Second-order bounds on the quadrupole moment Θ_xx of 3-borylphenol

3-Borylphenol, C₆H₇BO, is the planar ring C(OH)–CH–C(BH₂)–CH–CH–CH, numbered 1 to 6 in that order, with O7 on C1 and B8 on C3. The ring atoms lie on a circle in the yz plane, with z pointing from its centre to C1 and numbers increasing from +z towards +y, and outside bonds are radial (120° angles within substituents, O–H turned towards the next ring atom). It has C1–C2 = 1.41, C2–C3 = 1.41, C3–C4 = 1.41, C4–C5 = 1.40, C5–C6 = 1.40, C6–C1 = 1.40, C1–O7 = 1.35, C3–B8 = 1.54, O–H = 0.97, C–H = 1.09 and B–H = 1.19 Å. Ĥ is the Coulomb Hamiltonian of 8 π electrons (48 more are frozen) in 8 orbitals: π₁² π₂² π₃² π₄² of Hartree–Fock (RHF) in cc-pVDZ, and the 4 virtual π combinations closest to the STO-3G space. Its rounded integrals define a finite-basis problem, not the continuum one. Energies are in Eh, with totals counted from E(RHF) = −330.839 Eh. The Fock levels are π₁ −0.591 (64% on O7), π₂ −0.481 (20% on C4), π₃ −0.347, π₄ −0.313 (29% on C4), π₅ 0.150 (49% on B8), π₆ 0.240 (27% on C5), π₇ 0.312 (38% on B8) and π₈ 0.476 (23% on C3). Percentages are uncertified weights of orbitals on atoms and, below, of vectors in excitations i → a of the RHF determinant (only the largest are listed).

ψ is the lowest of 1764 ¹A′ states (in Cs), and A is the quadrupole moment Θ_xx, ½Σq(3x² − r²) over all charges q, about the centre of nuclear charge (in ea₀²). Operators are projected on these states. Enclose ⟨A⟩ in ψ with a width quadratic in the error of the trial states φ: Ritz vectors in the Hartree–Fock determinant's Krylov spaces. A sharp floor under the second level may be used. Bounds are rounded outwards. Widths are taken from the printed bounds; other table entries, intermediate steps and diagnostics use unrounded values.

As exceptions, shares of the width and ratios quoted in the text come from the printed numbers. The bound s on the sine of φ's angle to ψ is rounded up.

The one-electron matrix of A has the rounded eigenvalues 0.27, 1.5, 1.92, 3.25, 3.85, 4.91, 10.76, 12.9, and the nuclei and frozen electrons add −37.49. Filling the unrounded ones from either end with 4 pairs gives A₋ = −23.6 ≤ A ≤ A₊ = 27.4. The second ¹A′ level (46% π₄ → π₅), rounded down, is β = 0.158. A verified Cholesky factorization of Ĥ − β plus a rank-one term proves that only ψ lies below it (this step needs the whole matrix, and is not timed below). Let E and a be the means in φ, r = (Ĥ − E)φ, σ = ‖r‖ and f = (A − a)φ. By Temple and Eckart, the sine of φ's angle to ψ is at most s = σ/√(σ² + (β − E)²).

For x ⊥ φ, subtracting [Ĥ, |x⟩⟨φ| − |φ⟩⟨x|] from A leaves ⟨A⟩ unchanged since ψ is an eigenstate (the hypervirial theorem). In φ, the mean becomes a′ = a − 2⟨r, x⟩ and the spread ρ = ‖f − Kx‖, where K is Ĥ − E projected off φ. Splitting ψ along and across φ then puts ⟨A⟩ between a′ ∓ 2sρ + s²(A∓ − a′ ∓ 2σ‖x‖), and solving Kx ≈ f removes the term linear in s.

Krylov 6 has E = −0.0656 and σ = 0.006088, so s = 0.006088/√(0.006088² + 0.2236²) ≈ 0.0273. It has a = −3.8529, ‖f‖ = 4.292 and ⟨r, f⟩ = −0.000205. On f, K has mean 0.49928 and root mean square 0.52022, so the best multiple is x = (0.49928/0.52022²) f = 1.84 f, with ρ = 4.292×√(1 − (0.49928/0.52022)²) ≈ 1.21. With x minimizing ρ among m vectors f, Kf, …:
m | ms | ρ | ‖x‖ | a′ | 2sρ | lower | upper
0 | – | 4.29 | 0 | −3.8529 | 0.234 | −4.11 | −3.59
1 | 14 | 1.21 | 7.92 | −3.8521 | 0.0656 | −3.94 | −3.76
2 | 42 | 0.648 | 8.89 | −3.8526 | 0.0353 | −3.91 | −3.79
4 | 74 | 0.259 | 9.46 | −3.8533 | 0.0141 | −3.883 | −3.815
8 | 110 | 0.0425 | 9.65 | −3.8539 | 0.00232 | −3.871 | −3.828
16 | 170 | 0.00199 | 9.67 | −3.8541 | 0.000108 | −3.869 | −3.830
32 | 250 | 8.22×10⁻⁷ | 9.67 | −3.8541 | 4.47×10⁻⁸ | −3.869 | −3.830

At m = 8 the bounds are −3.8539 − 0.00232 − 0.000741×(19.75 + 0.12) and −3.8539 + 0.00232 + 0.000741×(31.25 + 0.12). The two terms in ρ are then 11% of the width, against 90% at m = 0. The last x is 32% π₃ → π₅, 12% π₃ → π₇ and 10% π₂ → π₇, and its largest contributions to a′ − a are −0.0088 (π₃ → π₅), 0.0034 (π₄ → π₆) and −0.0014 (π₂ → π₅).

Diagonalization gives −3.85385, from which these errors are counted. Each row uses the first m within 15% of its best width, and the last column divides its width by 0.209, the distance from RHF's −4.063 to the uncertified true −3.854 (A₋ or A₊ marks a bound no better than that):
φ | dimension | σ | s | error of a | of the last a′ | width at m = 0 | m used | lower | upper | relative width
RHF | 1 | 0.227 | 0.821 | −0.21 | −0.23 | 49 | 1 | −23 | 23 | 220
Krylov 2 | 2 | 0.0972 | 0.415 | −0.076 | −0.038 | 17 | 4 | −7.9 | 2.2 | 48
Krylov 4 | 4 | 0.0256 | 0.114 | −0.0038 | −0.0023 | 2.7 | 8 | −4.13 | −3.43 | 3.3
Krylov 6 | 6 | 0.00609 | 0.0273 | 0.00095 | −0.00025 | 0.52 | 8 | −3.871 | −3.828 | 0.21
Krylov 8 | 8 | 0.00232 | 0.0104 | 0.0019 | −2.0×10⁻⁵ | 0.20 | 16 | −3.8561 | −3.8504 | 0.027
Krylov 12 | 12 | 0.000390 | 0.00175 | 0.0013 | −1.1×10⁻⁶ | 0.031 | 16 | −3.85392 | −3.85374 | 0.00086

From Krylov 2 to Krylov 12, s falls 240-fold, the plain width 550-fold and the corrected one 56000-fold. The RHF value, −4.062963, is first excluded by Krylov 6, and Krylov 12 proves that correlation in this space raises ⟨A⟩ by 0.20904 to 0.20923 ea₀². ⟨A⟩ is negative, as Krylov 4 is the first to prove. Of the uncertified shift, 0.209, changes of occupation (chiefly π₃ −0.074, π₄ −0.073, π₅ +0.053, π₆ +0.074 and π₇ +0.031) supply 0.420. The other −0.211 is off-diagonal, A_pq times the density matrix, with its largest terms from π₅–π₇ (2×4.16×(−0.0334) ≈ −0.28), π₁–π₄ (2×2.90×0.0127 ≈ 0.074) and π₁–π₂ (2×3.24×0.0106 ≈ 0.069).